Slicing a valley into transverse oscillators

(a) A particle in two dimensions has H = −∇² + V with V = x⁴/2 + 3x² + (y − x²/2)² (ħ²/2m = 1). E₀ is its lowest energy. Bound E₀ from below by solving for y at fixed x, and from above by a trial state.
(b) As in (a), with V = x⁴ + 3x² + (y − x²/2)².
(c) As in (a), with V = 3x⁴ + 3x² + (y − x²/2)².

Bounds are rounded outwards (lower ones down, upper ones up). Gaps and percentages come from the rounded numbers as printed.

(a) At fixed x the y oscillator has energy at least 1. So E₀ is at least the lowest level of a particle on the line, for which now V = x⁴/2 + 3x² + 1. Its ground state is even, so work on x > 0. For real W(x), integrating ‖ψ′ + Wψ‖² by parts gives H = A†A + U, with A = d/dx + W and U = V + W′ − W² (W(0) = 0 leaves no boundary term). As A†A ≥ 0, E₀ ≥ inf U, and a number lies under U if the difference can be written with no negative term.

With W = ax, U = x⁴/2 + (3 − a²)x² + a + 1, and inf U is largest near a = 1.81. For W = 9x/5,
  W′ = 9/5 and W² = 81x²/25
  U = x⁴/2 − 6x²/25 + 14/5
  U − 1732/625 = x⁴/2 − 6x²/25 + 18/625 = (1/2)(x² − 6/25)² ≥ 0
so E₀ ≥ 1732/625 > 2.771.

With W = bx² + ax, U = (1/2 − b²)x⁴ − 2abx³ + (3 − a²)x² + 2bx + a + 1, and inf U is largest near a = 1.81 and b = 0.0971. For W = 3x²/32 + 29x/16,
  W′ = 3x/16 + 29/16 and W² = 9x⁴/1024 + 87x³/256 + 841x²/256
  U = 503x⁴/1024 − 87x³/256 − 73x²/256 + 3x/16 + 45/16
  U − 14/5 = (x − 3/4)²(503x²/1024 + 53x/135 + 1/45) + 1211x³/276480 + 1279x²/245760 ≥ 0
so E₀ ≥ 14/5 = 2.8.

Upper bound, in the plane. Under ψ², let x and y − κx²/2 be independent Gaussians with variances α and β, and means 0. The Gaussian has ⟨H⟩ = 1/(4α) + 1/(4β) + ακ²/(4β) + 3α²/2 + 3α + β + 3α²(1 − κ)²/4, and α = 1/4, β = 1/2 and κ = 1/4 give E₀ ≤ 1 + 1/2 + 1/128 + 27/32 + 1/2 + 27/1024 = 2947/1024 < 2.878.

So 2.800 ≤ E₀ ≤ 2.878, a gap of 2.7% of the zero-point energy. Numerically (uncertified) E₀ ≈ 2.8663. On the same scale the lower bounds 2.771 and 2.800 miss it by 3.3% and 2.3%, and the upper by 0.41%. The problem on the line has its level near 2.8413, so slicing causes 38% of the best lower bound's miss.

(b) At fixed x the y oscillator has energy at least 1. So E₀ is at least the lowest level of a particle on the line, for which now V = x⁴ + 3x² + 1.

With W = ax, U = x⁴ + (3 − a²)x² + a + 1, and inf U is largest near a = 1.88. For W = 11x/6,
  W′ = 11/6 and W² = 121x²/36
  U = x⁴ − 13x²/36 + 17/6
  U − 14/5 = x⁴ − 13x²/36 + 1/30 = (x² − 13/72)² + 19/25920 ≥ 0
so E₀ ≥ 14/5 = 2.8.

With W = bx² + ax, U = (1 − b²)x⁴ − 2abx³ + (3 − a²)x² + 2bx + a + 1, and inf U is largest near a = 1.87 and b = 0.177. For W = 5x²/32 + 15x/8,
  W′ = 5x/16 + 15/8 and W² = 25x⁴/1024 + 75x³/128 + 225x²/64
  U = 999x⁴/1024 − 75x³/128 − 33x²/64 + 5x/16 + 23/8
  U − 1655/576 = (x − 2/3)²(999x²/1024 + 183x/256 + 1/256) ≥ 0
so E₀ ≥ 1655/576 > 2.873.

Upper bound, in the plane. The Gaussian has ⟨H⟩ = 1/(4α) + 1/(4β) + ακ²/(4β) + 3α² + 3α + β + 3α²(1 − κ)²/4, and α = 9/40, β = 1/2 and κ = 1/4 give E₀ ≤ 10/9 + 1/2 + 9/1280 + 1323/1600 + 1/2 + 2187/102400 < 2.967.

So 2.873 ≤ E₀ ≤ 2.967, a gap of 3.2% of the zero-point energy. Numerically (uncertified) E₀ ≈ 2.9521. On the same scale the lower bounds 2.800 and 2.873 miss it by 5.2% and 2.7%, and the upper by 0.50%. The problem on the line has its level near 2.9305, so slicing causes 27% of the best lower bound's miss.

(c) At fixed x the y oscillator has energy at least 1. So E₀ is at least the lowest level of a particle on the line, for which now V = 3x⁴ + 3x² + 1.

With W = ax, U = 3x⁴ + (3 − a²)x² + a + 1, and inf U is largest near a = 2.10. For W = 2x,
  W′ = 2 and W² = 4x²
  U = 3x⁴ − x² + 3
  U − 35/12 = 3x⁴ − x² + 1/12 = 3(x² − 1/6)² ≥ 0
so E₀ ≥ 35/12 > 2.916.

With W = bx² + ax, U = (3 − b²)x⁴ − 2abx³ + (3 − a²)x² + 2bx + a + 1, and inf U is largest near a = 2.08 and b = 0.415. For W = 2x²/5 + 21x/10,
  W′ = 4x/5 + 21/10 and W² = 4x⁴/25 + 42x³/25 + 441x²/100
  U = 71x⁴/25 − 42x³/25 − 141x²/100 + 4x/5 + 31/10
  U − 1487/486 = (x − 2/3)²(71x²/25 + 373x/180 + 49/540) + 31x³/900 ≥ 0
so E₀ ≥ 1487/486 > 3.059.

Upper bound, in the plane. The Gaussian has ⟨H⟩ = 1/(4α) + 1/(4β) + ακ²/(4β) + 9α² + 3α + β + 3α²(1 − κ)²/4, and α = 3/16, β = 1/2 and κ = 1/4 give E₀ ≤ 4/3 + 1/2 + 3/512 + 225/256 + 1/2 + 243/16384 < 3.233.

So 3.059 ≤ E₀ ≤ 3.233, a gap of 5.4% of the zero-point energy. Numerically (uncertified) E₀ ≈ 3.2121. On the same scale the lower bounds 2.916 and 3.059 miss it by 9.2% and 4.8%, and the upper by 0.65%. The problem on the line has its level near 3.1971, so slicing causes 9.8% of the best lower bound's miss.